Two-sided bounds for a Dirac particle in an inverse square root

In the continuum in three dimensions (ħ = c = 1, unit mass), the radial Dirac equations are G′ + κG/r = (1 + E − V)F and F′ − κF/r = (1 − E + V)G, with V = −0.25/√r. Bound the lowest level above −1 for κ = −1 (1s1/2), κ = −2 (2p3/2) and κ = 1 (2p1/2). Errors are relative to the binding energy 1 − E.

Bounds are rounded outwards (lower ones down, upper ones up). Errors come from the printed numbers.

Eliminating F shows that Q = ∫[(G′ + κG/r)²/(1 + E − V) + (1 − E + V)G²] dr vanishes on an eigenfunction. Its denominator is positive for E > −1, as V ≤ 0. Completing the square with any guess y(r) for −F/G gives Q ≥ ∫(1 + y²)(L − E)G² dr, where L = V + (1 − y² + y′ − 2κy/r)/(1 + y²). So E ≥ inf L. Since Q falls as E rises, any G with Q < 0 at a trial energy under 1 puts a level below it (Talman's minimax). Averages are taken in G². From a simple start, and with coefficients from convex optimization, each step adds the term that does best and can be rounded and proved in interval arithmetic, with near ties going to the shorter formula. A few of the others, picked by rank, are compared with it, using unrounded and uncertified optima. The tables give L at a few radii, the lower bound's error, and the time to round and prove it. Errors are measured from the middle of a validated node count's interval.

Take κ = −1 (1s1/2).
1. With y = 0.13, L = V + (0.9831 + 0.26/r)/1.0169 ≥ 0.9056, tightest at r ≈ 4.2.
2. Adding r/(5 + r) removes 93% of the error. That gain would be 95% as large with e^(−0.2r) and 53% with 1/(20 + r). With y = 0.066 + 0.1114r/(5 + r), y′ + 2y/r = 0.132/r + 0.1114(15 + 2r)/(5 + r)² and L ≥ 0.91227, tightest at r ≈ 2.5 and 9.7.
3. Adding 1/(0.5 + r) removes 79% of the error. That gain would be 89% as large with r/(0.25 + r²) and 25% with r e^(−0.05r). With y = 0.0783 + 0.094r/(5 + r) − 0.0293/(0.5 + r), y′ + 2y/r = 0.1566/r + 0.094(15 + 2r)/(5 + r)² − 0.1172(1 + r)/(r(1 + 2r)²) and L ≥ 0.91268, tightest at r ≈ 1.7 and 6.3.
4. Adding r/(100 + r²) removes 77% of the error. That gain would be 92% as large with r e^(−0.1r) and 16% with r/√(100 + r²). With y = 0.0761 + 0.1074r/(5 + r) − 0.02786/(0.5 + r) − 0.1152r/(100 + r²), y′ + 2y/r = 0.1522/r + 0.1074(15 + 2r)/(5 + r)² − 0.11144(1 + r)/(r(1 + 2r)²) − 0.1152(300 + r²)/(100 + r²)² and L ≥ 0.912766, tightest at r ≈ 1.4, 5.6 and 15.
A node count gives 0.9127918 < E < 0.9127919.
step | L(1) | L(2.8) | L(5.3) | L(9) | L(20) | error | time
1 | 0.9724 | 0.9087 | 0.9064 | 0.9118 | 0.9236 | 8.2% | 8 ms
2 | 0.91909 | 0.91230 | 0.91246 | 0.91230 | 0.91312 | 0.60% | 60 ms
3 | 0.91296 | 0.91275 | 0.91270 | 0.91280 | 0.91456 | 0.13% | 0.1 s
4 | 0.912818 | 0.912825 | 0.912768 | 0.912795 | 0.912824 | 0.030% | 0.2 s
G = r e^(−0.24r) has ⟨V⟩ = −3√3 √π/80 ≈ −0.1151243 and ⟨0.24²/(1.91329 − V)⟩ ≈ 0.0284081, whose sum is below −0.08671, so E ≤ 0.91329 (0.57%). G = r e^(−0.271√(r² + 4)) has ⟨V⟩ ≈ −0.11676274 and ⟨(0.271r/√(4 + r²))²/(1.91286 − V)⟩ ≈ 0.02962268, whose sum is below −0.08714, so E ≤ 0.91286 (0.078%). The Schrödinger equation gives about 0.913082, rest mass included, which these bounds exclude even without the node count.

Take κ = −2 (2p3/2).
1. With y = 0.1, L = V + (0.99 + 0.4/r)/1.01 ≥ 0.9407, tightest at r ≈ 10.
2. Adding 1/(10 + r) removes 97% of the error. That gain would be 97% as large with e^(−0.1r). With y = 0.14 − 0.901/(10 + r), y′ + 4y/r = 0.56/r − 0.901(40 + 3r)/(r(10 + r)²) and L ≥ 0.942911, tightest at r ≈ 17.
3. Adding r/(25 + r²) removes 83% of the error. That gain would be 80% as large with e^(−0.5r). With y = 0.14126 − 1.028/(10 + r) + 0.0594r/(25 + r²), y′ + 4y/r = 0.56504/r − 1.028(40 + 3r)/(r(10 + r)²) + 0.0594(125 + 3r²)/(25 + r²)² and L ≥ 0.942968, tightest at r ≈ 3.3, 7.6 and 16.
A node count gives 0.9429794 < E < 0.9429795.
step | L(4) | L(7.3) | L(12) | L(17) | L(30) | error | time
1 | 0.9542 | 0.9419 | 0.9410 | 0.9429 | 0.9478 | 4.0% | 8 ms
2 | 0.943405 | 0.942923 | 0.942940 | 0.942911 | 0.943137 | 0.12% | 50 ms
3 | 0.942979 | 0.942969 | 0.942974 | 0.942969 | 0.943152 | 0.020% | 0.2 s
G = r² e^(−0.2r) has ⟨V⟩ = −7√10 √π/512 ≈ −0.0766307 and ⟨0.2²/(1.94318 − V)⟩ ≈ 0.0198056, whose sum is below −0.05682, so E ≤ 0.94318 (0.35%). G = r^2.35 e^(−0.23r) has ⟨V⟩ ≈ −0.07616249 and ⟨(0.35/r − 0.23)²/(1.942999 − V)⟩ ≈ 0.01916127, whose sum is below −0.057001, so E ≤ 0.942999 (0.034%).

Take κ = 1 (2p1/2).
1. With y = −0.13, L = V + (0.9831 + 0.26/r)/1.0169 ≥ 0.9056, tightest at r ≈ 4.2.
2. Adding r/(0.5 + r) removes 99% of the error. That gain would be 96% as large with 1/(2 + r). With y = −3.47 + 3.5902r/(0.5 + r), y′ − 2y/r = 6.94/r − 7.1804(1 + 4r)/(1 + 2r)² and L ≥ 0.94211, tightest at r ≈ 12.
3. Adding r/√(25 + r²) removes 78% of the error. That gain would be 91% as large with r/(100 + r²). With y = −3.9 + 4.16r/(0.5 + r) − 0.12635r/√(25 + r²), y′ − 2y/r = 7.8/r − 8.32(1 + 4r)/(1 + 2r)² + 0.12635(25 + 2r²)/(25 + r²)^(3/2) and L ≥ 0.942444, tightest at r ≈ 6.6 and 16.
A node count gives 0.9425361 < E < 0.9425362.
step | L(3) | L(7) | L(11) | L(17) | L(30) | error | time
1 | 0.9077 | 0.9088 | 0.9146 | 0.9212 | 0.9296 | 64% | 8 ms
2 | 0.94224 | 0.94255 | 0.94212 | 0.94253 | 0.94471 | 0.74% | 0.1 s
3 | 0.942937 | 0.942448 | 0.942486 | 0.942450 | 0.943029 | 0.16% | 0.1 s
G = r² e^(−0.2r) has ⟨V⟩ = −7√10 √π/512 ≈ −0.0766307 and ⟨(3/r − 0.2)²/(1.94269 − V)⟩ ≈ 0.0193151, whose sum is below −0.05731, so E ≤ 0.94269 (0.27%). G = r^2.29 e^(−0.229r) has ⟨V⟩ ≈ −0.07693256 and ⟨(3.29/r − 0.229)²/(1.94256 − V)⟩ ≈ 0.01949163, whose sum is below −0.05744, so E ≤ 0.94256 (0.042%).

Without the node counts, the best bounds above put E(−2) − E(−1) between 0.03010 and 0.03024, and E(1) − E(−2) between −0.00056 and −0.00040, which fixes the sign of this spin–orbit splitting.